Mean inverse distances in the exact ground state of masses 5, 1 and ∞ and charges −3/4, −1 and 20

In the 3D continuum (ħ = 1), three particles with masses 5, 1 and ∞ and charges −3/4, −1 and 20 have
H = p₁²/10 + p₂²/2 + 3/(4r₁₂) − 15/r₁₃ − 20/r₂₃.
E is the bottom of the spectrum, with particle 3 fixed. Bound ⟨1/r₁₂⟩ and ⟨1/r₂₃⟩ in the ground state.

Final and intermediate bounds are rounded outwards (lower ones down, upper ones up), with their coefficients rounded in the safe direction. Percentages come from the printed numbers.

1. A trial state. Any state's mean energy bounds E from above. Put r₁₂ = x + y, r₁₃ = x + z, r₂₃ = y + z, with volume r₁₂r₁₃r₂₃ dx dy dz. For the weight exp(−αx − βy − γz), let Π = αβγ. In units of 1/Π³, the overlap (the integral of 1) is 2(α + β + γ)(αβ + αγ + βγ) − 4Π, and the integral of 1/r₁₂ is 2α²β² + (α + β + γ)Π. By parts, ψ = e^(−F) has ⟨p²⟩ = ⟨∇²F⟩/2. Take ψ = exp(−15r₁₃/2 − 2r₂₃).
ψ² has (α, β, γ) = (15, 4, 19), Π = 1140 and overlap 2·38·421 − 4·1140 = 27436. 1/r₁₂ gives 2·60² + 43320 = 50520, 1/r₁₃ gives 2·285² + 43320 = 205770 and 1/r₂₃ gives 2·76² + 43320 = 54872.
Then p₁² gives (15/2)·205770 = 1543275 and p₂² gives 2·54872 = 109744. The kinetic energy is 0.1·1543275 + (1/2)·109744 = 418399/2 and the net attraction is −(3/4)·50520 + 15·205770 + 20·54872 = 4146100.
Multiplying the exponents by λ gives ⟨H⟩ ≤ 7.625λ² − 151.118λ. At λ ≈ 9.909, E ≤ −151.118²/(4·7.625) ≤ −748.74. That's below the threshold −1125/2, so a ground state exists.

2. Bazley's bound. Without 3/(4r₁₂) the ground state is exp(−75r₁₃ − 20r₂₃), at −1125/2 − 200 = −1525/2, and the next level is 150 higher. The bare ground state has ⟨r₁₂⟩ = 3/150 + 3/40 − (3·75² + 7·75·20 + 3·20²)/(2·95³) ≤ 0.07834, so by Cauchy–Schwarz 3/(4r₁₂) is at least (3/4)/0.07834 times its projector. That lifts this one state and leaves the next level where it is.
E ≥ −1525/2 + min((3/4)/0.07834, 150) ≥ −752.93.

3. Varying the repulsion. The ground state is a trial state for H + s/r₁₂, so a lower bound L on that gives s⟨1/r₁₂⟩ ≥ L + 748.74.
s = −0.75: L = −1525/2 = −762.5, so ⟨1/r₁₂⟩ ≤ 18.4.
s = −0.375: L = −1525/2 + min((3/8)/0.07834, 150) ≥ −757.72, so ⟨1/r₁₂⟩ ≤ 24.0.
s = 5.15: L = −1525/2 + min(5.9/0.07834, 150) ≥ −687.19, so ⟨1/r₁₂⟩ ≥ 11.9.
s = 10.25: L = −1525/2 + min(11/0.07834, 150) ≥ −622.09, so ⟨1/r₁₂⟩ ≥ 12.3.
s = 15.25: L = −1525/2 + min(16/0.07834, 150) = −612.5, so ⟨1/r₁₂⟩ ≥ 8.93.

4. Varying particle 2's attraction. The same works for H + s/r₂₃. For 1s exponents a and b, ⟨r₁₂⟩ = 3/(2a) + 3/(2b) − (3a² + 7ab + 3b²)/(2(a + b)³).
s = −6: the exponent becomes 26 and ⟨r₁₂⟩ ≤ 0.06190; L = −1125/2 − 26²/2 + min((3/4)/0.06190, 253.5) ≥ −888.39, so ⟨1/r₂₃⟩ ≤ 23.3.
s = −3: the exponent becomes 23 and ⟨r₁₂⟩ ≤ 0.06900; L = −1125/2 − 23²/2 + min((3/4)/0.06900, 198.375) ≥ −816.14, so ⟨1/r₂₃⟩ ≤ 22.5.
s = 3: the exponent becomes 17 and ⟨r₁₂⟩ ≤ 0.09112; L = −1125/2 − 17²/2 + min((3/4)/0.09112, 108.375) ≥ −698.77, so ⟨1/r₂₃⟩ ≥ 16.6.
s = 6: the exponent becomes 14 and ⟨r₁₂⟩ ≤ 0.1096; L = −1125/2 − 14²/2 + min((3/4)/0.1096, 73.5) ≥ −653.66, so ⟨1/r₂₃⟩ ≥ 15.8.

5. The virial theorem. The kinetic energy is T = −E ≥ 748.74, and dilating the bare bound −1525/2 limits the attraction to 2√((1525/2)T). The repulsion is the attraction less 2T, and that limit falls for T > 1525/8, so ⟨1/r₁₂⟩ ≤ 2(√((1525/2)·748.74) − 748.74)/(3/4) ≤ 18.3.

Result: 12.3 ≤ ⟨1/r₁₂⟩ ≤ 18.3 and 16.6 ≤ ⟨1/r₂₃⟩ ≤ 22.5. The trial state has 18.2 and 19.8, and the widths are 33.0% and 29.8% of those, against 0.56% for the energy. A large basis gives 17.9 and 19.4 (uncertified).

Second case. Three particles with masses 5, 1 and ∞ and charges −3/2, −1 and 20 have
H = p₁²/10 + p₂²/2 + 3/(2r₁₂) − 30/r₁₃ − 20/r₂₃.

1. A trial state. Take ψ = exp(−4r₁₃ − r₂₃/2).
ψ² has (α, β, γ) = (8, 1, 9), Π = 72 and overlap 2·18·89 − 4·72 = 2916. 1/r₁₂ gives 2·8² + 1296 = 1424, 1/r₁₃ gives 2·72² + 1296 = 11664 and 1/r₂₃ gives 2·9² + 1296 = 1458.
Then p₁² gives 4·11664 = 46656 and p₂² gives (1/2)·1458 = 729. The kinetic energy is 0.1·46656 + (1/2)·729 = 5030.1 and the net attraction is −(3/2)·1424 + 30·11664 + 20·1458 = 376944.
Multiplying the exponents by λ gives ⟨H⟩ ≤ 1.725λ² − 129.2674λ. At λ ≈ 37.47, E ≤ −129.2674²/(4·1.725) ≤ −2421.74. That's below the threshold −2250, so a ground state exists.

2. Bazley's bound. Without 3/(2r₁₂) the ground state is exp(−150r₁₃ − 20r₂₃), at −2250 − 200 = −2450, and the next level is 150 higher. The bare ground state has ⟨r₁₂⟩ = 3/300 + 3/40 − (3·150² + 7·150·20 + 3·20²)/(2·170³) ≤ 0.07588, so by Cauchy–Schwarz 3/(2r₁₂) is at least (3/2)/0.07588 times its projector.
E ≥ −2450 + min((3/2)/0.07588, 150) ≥ −2430.24.

3. Varying the repulsion. The ground state is a trial state for H + s/r₁₂, so a lower bound L on that gives s⟨1/r₁₂⟩ ≥ L + 2421.74.
s = −1.5: L = −2450, so ⟨1/r₁₂⟩ ≤ 18.9.
s = −0.75: L = −2450 + min((3/4)/0.07588, 150) ≥ −2440.12, so ⟨1/r₁₂⟩ ≤ 24.6.
s = 4.7: L = −2450 + min(6.2/0.07588, 150) ≥ −2368.30, so ⟨1/r₁₂⟩ ≥ 11.3.
s = 9.5: L = −2450 + min(11/0.07588, 150) ≥ −2305.04, so ⟨1/r₁₂⟩ ≥ 12.2.
s = 14.5: L = −2450 + min(16/0.07588, 150) = −2300, so ⟨1/r₁₂⟩ ≥ 8.39.

4. Varying particle 2's attraction. The same works for H + s/r₂₃.
s = −8: the exponent becomes 28 and ⟨r₁₂⟩ ≤ 0.05478; L = −2250 − 28²/2 + min((3/2)/0.05478, 294) ≥ −2614.62, so ⟨1/r₂₃⟩ ≤ 24.2.
s = −4: the exponent becomes 24 and ⟨r₁₂⟩ ≤ 0.06354; L = −2250 − 24²/2 + min((3/2)/0.06354, 216) ≥ −2514.40, so ⟨1/r₂₃⟩ ≤ 23.2.
s = 4: the exponent becomes 16 and ⟨r₁₂⟩ ≤ 0.09446; L = −2250 − 16²/2 + min((3/2)/0.09446, 96) ≥ −2362.13, so ⟨1/r₂₃⟩ ≥ 14.9.
s = 8: the exponent becomes 12 and ⟨r₁₂⟩ ≤ 0.1256; L = −2250 − 12²/2 + min((3/2)/0.1256, 54) ≥ −2310.06, so ⟨1/r₂₃⟩ ≥ 13.9.

5. The virial theorem. The kinetic energy is T = −E ≥ 2421.74, and dilating the bare bound −2450 limits the attraction to 2√(2450T). The repulsion is the attraction less 2T, and that limit falls for T > 1225/2, so ⟨1/r₁₂⟩ ≤ 2(√(2450·2421.74) − 2421.74)/(3/2) ≤ 18.8.

Result: 12.2 ≤ ⟨1/r₁₂⟩ ≤ 18.8 and 14.9 ≤ ⟨1/r₂₃⟩ ≤ 23.2. The trial state has 18.3 and 18.7, and the widths are 36.1% and 44.4% of those, against 0.35% for the energy. A large basis gives 18.1 and 18.6 (uncertified).

Third case. Three particles with masses 5, 1 and ∞ and charges −2, −1 and 20 have
H = p₁²/10 + p₂²/2 + 2/r₁₂ − 40/r₁₃ − 20/r₂₃.

1. A trial state. Take ψ = exp(−11r₁₃/2 − r₂₃/2).
ψ² has (α, β, γ) = (11, 1, 12), Π = 132 and overlap 2·24·155 − 4·132 = 6912. 1/r₁₂ gives 2·11² + 3168 = 3410, 1/r₁₃ gives 2·132² + 3168 = 38016 and 1/r₂₃ gives 2·12² + 3168 = 3456.
Then p₁² gives (11/2)·38016 = 209088 and p₂² gives (1/2)·3456 = 1728. The kinetic energy is 0.1·209088 + (1/2)·1728 = 21772.8 and the net attraction is −2·3410 + 40·38016 + 20·3456 = 1582940.
Multiplying the exponents by λ gives ⟨H⟩ ≤ 3.15λ² − 229.0133λ. At λ ≈ 36.35, E ≤ −229.0133²/(4·3.15) ≤ −4162.46. That's below the threshold −4000, so a ground state exists.

2. Bazley's bound. Without 2/r₁₂ the ground state is exp(−200r₁₃ − 20r₂₃), at −4000 − 200 = −4200, and the next level is 150 higher. The bare ground state has ⟨r₁₂⟩ = 3/400 + 3/40 − (3·200² + 7·200·20 + 3·20²)/(2·220³) ≤ 0.07550, so by Cauchy–Schwarz 2/r₁₂ is at least 2/0.07550 times its projector.
E ≥ −4200 + min(2/0.07550, 150) ≥ −4173.51.

3. Varying the repulsion. The ground state is a trial state for H + s/r₁₂, so a lower bound L on that gives s⟨1/r₁₂⟩ ≥ L + 4162.46.
s = −2: L = −4200, so ⟨1/r₁₂⟩ ≤ 18.8.
s = −1: L = −4200 + min(1/0.07550, 150) ≥ −4186.76, so ⟨1/r₁₂⟩ ≤ 24.3.
s = 4.5: L = −4200 + min(6.5/0.07550, 150) ≥ −4113.91, so ⟨1/r₁₂⟩ ≥ 10.7.
s = 9: L = −4200 + min(11/0.07550, 150) ≥ −4054.31, so ⟨1/r₁₂⟩ ≥ 12.0.
s = 14: L = −4200 + min(16/0.07550, 150) = −4050, so ⟨1/r₁₂⟩ ≥ 8.03.

4. Varying particle 2's attraction. The same works for H + s/r₂₃.
s = −9: the exponent becomes 29 and ⟨r₁₂⟩ ≤ 0.05244; L = −4000 − 29²/2 + min(2/0.05244, 315.375) ≥ −4382.37, so ⟨1/r₂₃⟩ ≤ 24.5.
s = −5: the exponent becomes 25 and ⟨r₁₂⟩ ≤ 0.06062; L = −4000 − 25²/2 + min(2/0.06062, 234.375) ≥ −4279.51, so ⟨1/r₂₃⟩ ≤ 23.5.
s = 5: the exponent becomes 15 and ⟨r₁₂⟩ ≤ 0.1004; L = −4000 − 15²/2 + min(2/0.1004, 84.375) ≥ −4092.58, so ⟨1/r₂₃⟩ ≥ 13.9.
s = 9: the exponent becomes 11 and ⟨r₁₂⟩ ≤ 0.1367; L = −4000 − 11²/2 + min(2/0.1367, 45.375) ≥ −4045.87, so ⟨1/r₂₃⟩ ≥ 12.9.

5. The virial theorem. The kinetic energy is T = −E ≥ 4162.46, and dilating the bare bound −4200 limits the attraction to 2√(4200T). The repulsion is the attraction less 2T, and that limit falls for T > 1050, so ⟨1/r₁₂⟩ ≤ 2(√(4200·4162.46) − 4162.46)/2 ≤ 18.8.

Result: 12.0 ≤ ⟨1/r₁₂⟩ ≤ 18.8 and 13.9 ≤ ⟨1/r₂₃⟩ ≤ 23.5. The trial state has 17.9 and 18.2, and the widths are 38.0% and 52.7% of those, against 0.27% for the energy. A large basis gives 17.8 and 18.1 (uncertified).